Temple's bound for H₁₂¹¹⁺ as a hexagonal antiprism

Nuclei 1–6 (charge 1) are at height z = 1.2, 2 from the z axis, at azimuths 0°, 60°, …, 300°; nuclei 7–12 (charge 1) are at height z = −1.2, 2 from the z axis, at azimuths 30°, 90°, …, 330°. They are held fixed. An electron in ℝ³, at distances r₁, …, r₁₂ from them, has H = −½Δ − 1/r₁ − … − 1/r₁₂ in atomic units. We enclose its ground energy E from a trial function's mean ⟨H⟩ and variance σ².

Bounds are rounded outwards (lower ones down, upper ones up), and gaps come from the printed numbers. Each basis's ⟨H⟩ and Eckart's numerator are rounded up, and ρ and Eckart's denominator down.

The point group D₆d makes all 12 sites equivalent. The distances, which the sums use unrounded, are
site | to 1–12 | others' charge/distance, summed | ⟨H⟩ in its 1s orbital
1 | 2 (×2), 2.61 (×2), 3.46 (×2), 3.71 (×2), 4, 4.55 (×2) | 3.57 | −4.00

The ground state has no node, so the group leaves it unchanged, and all trial functions below are invariant too. If ρ is at most the next level of that symmetry, then ⟨(H−E)(H−ρ)⟩ ≥ 0, so E ≥ ⟨H⟩ − σ²/(ρ − ⟨H⟩) once ⟨H⟩ < ρ. Birman–Schwinger with N Sturmian shells on each of the 12 sites and a bounded tail certifies these floors under the first three such levels:
N | lowest | second | third | time
2 | −10.9 | −8.76 | −8.71 | 20 ms
4 | −5.45 | −4.53 | −4.15 | 10 ms
6 | −4.80 | −3.73 | −3.43 | 20 ms
8 | −4.76 | −3.63 | −3.38 | 50 ms
12 | −4.75 | −3.61 | −3.37 | 0.3 s
19 | −4.738 | −3.602 | −3.366 | 10 s
So take ρ = −3.61.

As a first trial function u, add up
10e^(−0.5rᵢ²) + 6e^(−3rᵢ²) for i = 1–12.
With T = −½Δ and V = T − H, normalized u has ⟨T⟩ = 0.391, ⟨V⟩ = 4.877, ‖Tu‖² = 0.729, 2⟨Tu,Vu⟩ = 4.967 and ⟨V²⟩ = 24.929. So ⟨H⟩ is in [−4.487, −4.486] and σ² = ‖Hu‖² − ⟨H⟩² ≈ 0.729 − 4.967 + 24.929 − 20.128, from unrounded integrals, is at most 0.564, which gives E ≥ −4.487 − 0.564/0.876 ≥ −5.14.

Now give each site Gaussians with exponents 0.025×2.5ʲ, j = 0–31 for s, 1–10 for p, 1–6 for d and 2–4 for f, and keep their combinations of that symmetry; the interval integrals take 32 s. Temple uses the Ritz vector, and Lehmann's bound is Temple's maximized over the basis, which grows in j or in angular momentum, whichever gives the smaller σ². The split is the percentage of σ² within 0.12 of a site, from 0.12 to 1.2, and beyond 1.2 (uncertified).
basis | size | ⟨H⟩ | σ² ≤ | split | Temple | Lehmann | its gap/(−E)
s, j≤3 | 4 | −4.467 | 0.686 | 21/43/36 | −5.27 | −5.23 | 16%
sp, j≤3 | 10 | −4.680 | 0.322 | 32/47/21 | −4.99 | −4.95 | 5.7%
sp, j≤6 | 19 | −4.711 | 0.214 | 62/14/24 | −4.91 | −4.88 | 3.6%
sp, j≤10 | 31 | −4.7129 | 0.0946 | 32/15/53 | −4.799 | −4.778 | 1.4%
spd, j≤10 | 49 | −4.7368 | 0.0286 | 95/2/3 | −4.763 | −4.752 | 0.32%
spd, j≤15 | 54 | −4.73689 | 0.00427 | 68/8/24 | −4.7407 | −4.7404 | 0.074%
spd, j≤20 | 59 | −4.73689 | 0.00167 | 19/19/62 | −4.7384 | −4.7380 | 0.023%
spdf, j≤20 | 71 | −4.737121 | 0.000337 | 87/4/9 | −4.73742 | −4.73741 | 0.0061%
spdf, j≤25 | 76 | −4.7371212 | 7.75×10⁻⁵ | 41/19/40 | −4.737190 | −4.737184 | 0.0013%
spdf, j≤31 | 82 | −4.7371212 | 5.00×10⁻⁵ | 8/29/63 | −4.737166 | −4.737159 | 0.00080%
In the last row Temple's bound is 5.00×10⁻⁵/1.13 ≈ 4.4×10⁻⁵ under ⟨H⟩, and beats the Sturmian floor −4.738.

Raising the top exponent from 238 to 23283 divides σ² by 6.7 and lifts Temple's bound by 0.022, while the unrounded ⟨H⟩ moves by 4×10⁻⁶. In the row spd, j≤10, Lehmann's vector cuts Temple's error, measured from −4.7371212, 1.7-fold although only 83% of it is the wanted state; 17% is the last row's second Ritz state, at −3.60.

Leaving out some of the 82 functions moves the two unrounded bounds as follows:
left out | ⟨H⟩ rises by | Lehmann falls by
j>10 | 4.3×10⁻⁶ | 0.0077
exponents up to 0.0625 | 2.9×10⁻⁶ | 7.5×10⁻⁶
p | 0.0036 | 0.014
d | 0.0022 | 0.0026
f | 0.00023 | 0.00045

The second level's floor from N = 2, −8.76, is under E itself and can't serve as ρ. With ρ = −4.53 from N = 4, Temple's last gap would be 0.00024 in place of 4.4×10⁻⁵. Ignoring symmetry, ρ couldn't exceed the first excited level, about −4.354 (uncertified), which would widen the gap at least 2.9-fold. Lehmann's method with two levels under ρ = −3.37 gives E ≥ −4.737153. Its floor for the second level of this symmetry is no better than the Sturmian one, which, with the second Ritz value, puts that level in [−3.6020, −3.6000], which is [1.1351, 1.1372] above E. By Eckart's inequality, at most (⟨H⟩ − E)/(ρ − E) ≤ 3.2×10⁻⁵/1.12 ≤ 2.9×10⁻⁵ of the last Ritz vector's squared norm lies outside the true state. Altogether −4.737153 ≤ E ≤ −4.7371212.